Three different atoms in a one-dimensional trap

Atoms A, B and C of masses 6, 3 and 4 move on a continuous line, each in a harmonic trap with ħ = ω = 1. Pairs repel by gδ(x − x′), with g(AB) = 10, g(AC) = 1 and g(BC) = 2. E is the lowest level of odd parity of the internal motion, without the centre of mass's ½.

Bounds are rounded outwards (lower ones down, upper ones up). Gaps come from the printed numbers.

In mass-scaled coordinates this is a plane oscillator, where a pair of reduced mass μ makes a δ line of strength γ = g√μ: 10√2 = 14.142 for AB, 1√(12/5) = 1.5492 for AC and 2√(12/7) = 2.6186 for BC. Each ordering fills a wedge of angle φ, with cos²φ = 2 × (12/5)/6² = 2/15 (68.58°) for BAC, cos²φ = 2 × (12/7)/3² = 8/21 (51.89°) for ABC and cos²φ = (12/5) × (12/7)/4² = 9/35 (59.53°) for ACB. Free levels are 2, 2, 4, 4, 4, 4, 6, 6, …, and hard cores on all three pairs give 1 + 180°/68.58° in BAC, so 2 ≤ E ≤ 3.625.

In the free states with (1, 0) and (0, 1) quanta along and across AB, √π V = 14.142 × [[1, 0], [0, 0]] + 1.5492 × [[2/15, 0.3399], [0.3399, 13/15]] + 2.6186 × [[8/21, −0.4856], [−0.4856, 13/21]] ≈ [[15.346, −0.745], [−0.745, 2.964]], with eigenvalues 2.919 and 15.391, so first order estimates 2 + 2.919/√π = 3.647, beyond even the hard-core value.

Weinstein weakens each line by letting it act on only n Hermite modes. With G their free resolvent, each negative eigenvalue of 1/γ + G(ε) is a level lifted above ε. Take ε = 2.9 and the mode x exp(−x²/2), which leaves 1.4 for the motion across. On one line G = Γ(−0.45)/2Γ(0.05) = −0.0922. Between lines whose directions differ by θ, √π G = Σⱼ C(2j, j) 4⁻ʲ cos²ʲ⁻¹θ (cos²θ − 2j sin²θ)/(2j + 2 − ε):
AB and AC, θ = 68.58°: √(2/15) × [−1/0.9 − (4/5)/1.1 − (1/6)/3.1 − (19/675)/5.1 − (119/27000)/7.1 + …], so the whole series gives G = −0.3911
AB and BC, θ = 51.89°: √(8/21) × [−1/0.9 − (3/7)/1.1 − (44/147)/3.1 − (200/1323)/5.1 − (640/9261)/7.1 + …], so G = −0.5717
AC and BC, θ = 180° − 59.53°: −√(9/35) × [−1/0.9 − (43/70)/1.1 − (513/1960)/3.1 − (243/2800)/5.1 − 0.0264/7.1 + …], so G = 0.5081.
On AB, AC and BC, 1/γ + G = [[0.0707 − 0.0922, −0.3911, −0.5717], [−0.3911, 0.6455 − 0.0922, 0.5081], [−0.5717, 0.5081, 0.3819 − 0.0922]], with eigenvalues −0.458, −0.0071 and 1.29. Of two free levels under 2.9, none can stay, so E ≥ 2.9. At 2.95, [[0.026, −0.386, −0.558], [−0.386, 0.600, 0.499], [−0.558, 0.499, 0.337]] lifts one of two, too few.

Rayleigh–Ritz with polynomials in each wedge's polar coordinates gives upper bounds. Gaps are relative to the shift from 2, about 0.925.
n | trial functions | lower | upper | gap | time
1 | 6 | 2.90 | 3.14 | 26% | 0.12 s
2 | 18 | 2.9236 | 2.9277 | 0.44% | 0.13 s
4 | 60 | 2.92525 | 2.92551 | 0.028% | 0.15 s
8 | 126 | 2.925454 | 2.925495 | 0.0044% | 0.23 s
16 | 270 | 2.9254867 | 2.9254937 | 0.00076% | 0.43 s
32 | 432 | 2.9254922 | 2.9254936 | 0.00015% | 1.1 s
So 2.9254922 ≤ E ≤ 2.9254936. Eight modes give 2.263 without AB (whose trial ⟨V⟩ is 0.012), 2.283 without AC (whose trial ⟨V⟩ is 0.372) and 2.375 without BC (whose trial ⟨V⟩ is 0.108).

The same methods enclose the other low levels of this symmetry.
level | free | bounds (lower at n = 8) | all cores hard
second | 2 | [3.519304, 3.519375] | 1 + 180°/59.53° ≈ 4.024 in ACB
third | 4 | [4.181156, 4.181166] | 1 + 180°/51.89° ≈ 4.469 in ABC
fourth | 4 | [4.83745, 4.83759] | 3 + 180°/68.58° ≈ 5.625 in BAC
fifth | 4 | [5.45445, 5.45473] | 3 + 180°/59.53° ≈ 6.024 in ACB
sixth | 4 | [5.519582, 5.519624] | 1 + 360°/68.58° ≈ 6.249 in BAC

Scaling all couplings:
g(AB), g(AC), g(BC) | lower at n = 16 | upper
1, 0.1, 0.2 | 2.1534472 | 2.1534474
5, 0.5, 1 | 2.5984688 | 2.5984717
20, 2, 4 | 3.239979 | 3.239991
100, 10, 20 | 3.560885 | 3.560898